A Landau-level droplet of five spin-polarized fermions at L = 38 with Gaussian repulsion: bounds from smaller clusters

Five spin-polarized fermions in the plane are restricted to one Landau level, with orbitals of angular momentum 0, 1, 2, … and total angular momentum L = 38, which leaves 540 states. A pair of relative angular momentum m (odd) has the energy V_m = (3/4)^m, as for a Gaussian potential in the lowest level. Bound the least interaction energy E.

Bounds are rounded outwards (lower ones down, upper ones up), the certificate's constant down, and the first term of each S(x) up. Gaps come from the printed numbers.

The energy is Σ V_m n_m, where n_m ≥ 0 is the mean number of pairs with that m, so conditions on the n_m bound it from below. The m of the 10 pairs sum to 5/2 times the part of L that isn't in the centre of mass, so Σ m n_m ≤ 5·38/2 = 95, a mean m ≤ 19/2. The optimum, on the convex hull of V_m, is n₉ = 7.5 and n₁₁ = 2.5, with V₉ ≈ 0.07508 and V₁₁ ≈ 0.04224, so E ≥ 7.5·0.07508 + 2.5·0.04224 → 0.66.

The guiding-centre structure factor at wave number √x is a mean square. Averaged over directions, that says S(x) = 2.5 exp(x/2) + Σ n_m L_m(x) ≥ 0, with Laguerre's L_m. With the first term rounded up, that optimum has S(0.4) ≈ 3.06 + 7.5·(−0.492) + 2.5·(−0.445) ≈ −1.7. Imposing it at 19 points up to x = 5 gives 1.23, at n₅ ≈ 2.71, n₇ ≈ 4.25 and n₁₇ ≈ 3.04 (rounded afterwards). The rounded certificate is V_m ≥ 0.4662 − 0.025 m + 0.345 L_m(0.4) for m = 1, 3, …, 37, so E ≥ 10·0.4662 − 0.025·95 − 0.345·3.06 ≥ 1.23.

Clusters give another bound. Let e_k(M) be the least energy of k particles with angular momentum M. Any k of the five have the same energy per pair as the whole, and a mean internal M ≤ 38(k − 1)/4, so the lower convex hull of e_k over all M ≤ 38 bounds that energy. Only M near the mean are listed, but the hull also takes in the others, bounded by diagonalization or by the hull for k − 1.
k = 3, mean M ≤ 19: for M = 14 to 24, e₃ ≥ 0.578, 0.4027, 0.4027, 0.4027, 0.2693, 0.2693, 0.2693, 0.1799, 0.1799, 0.1799, 0.1202. The hull rests on M = 18 and 21, so E ≥ (10/3)·[(2/3)·0.2693 + (1/3)·0.1799] ≥ 0.79.
k = 4, mean M ≤ 57/2: for M = 24 to 33, e₄ ≥ 1.028, 0.9738, 0.7973, 0.7973, 0.7803, 0.7534, 0.6, 0.6, 0.591, 0.5825. The hull rests on M = 26 and 30, so E ≥ (10/6)·[(3/8)·0.7973 + (5/8)·0.6] ≥ 1.12.

From above, the best single configuration, in the orbitals 0, 8, 9, 10, 11, has n₁, n₃, …, n₁₅ ≈ 0.46, 1.60, 2.37, 1.27, 0.59, 0.52, 0.53, 0.59 and, from all its unrounded n_m, E ≤ 1.85. Diagonalization gives 0.01, 1.46, 1.97, 1.66, 1.20, 0.81, 0.62, 0.58 and E ≤ 1.47.
bound | largest matrix | E ≥ | gap/1.47 | time
pairs | 1 | 0.66 | 55% | –
pairs and S(x) | 1 | 1.23 | 16% | 8 ms
k = 3 | 48 | 0.79 | 46% | 20 ms
k = 4 | 351 | 1.12 | 24% | 0.1 s

For L = 35 to 40, the best of these methods, rerun at each L, put E in [1.42, 1.61], [1.35, 1.61], [1.29, 1.57], [1.23, 1.47], [1.17, 1.45], [1.10, 1.30].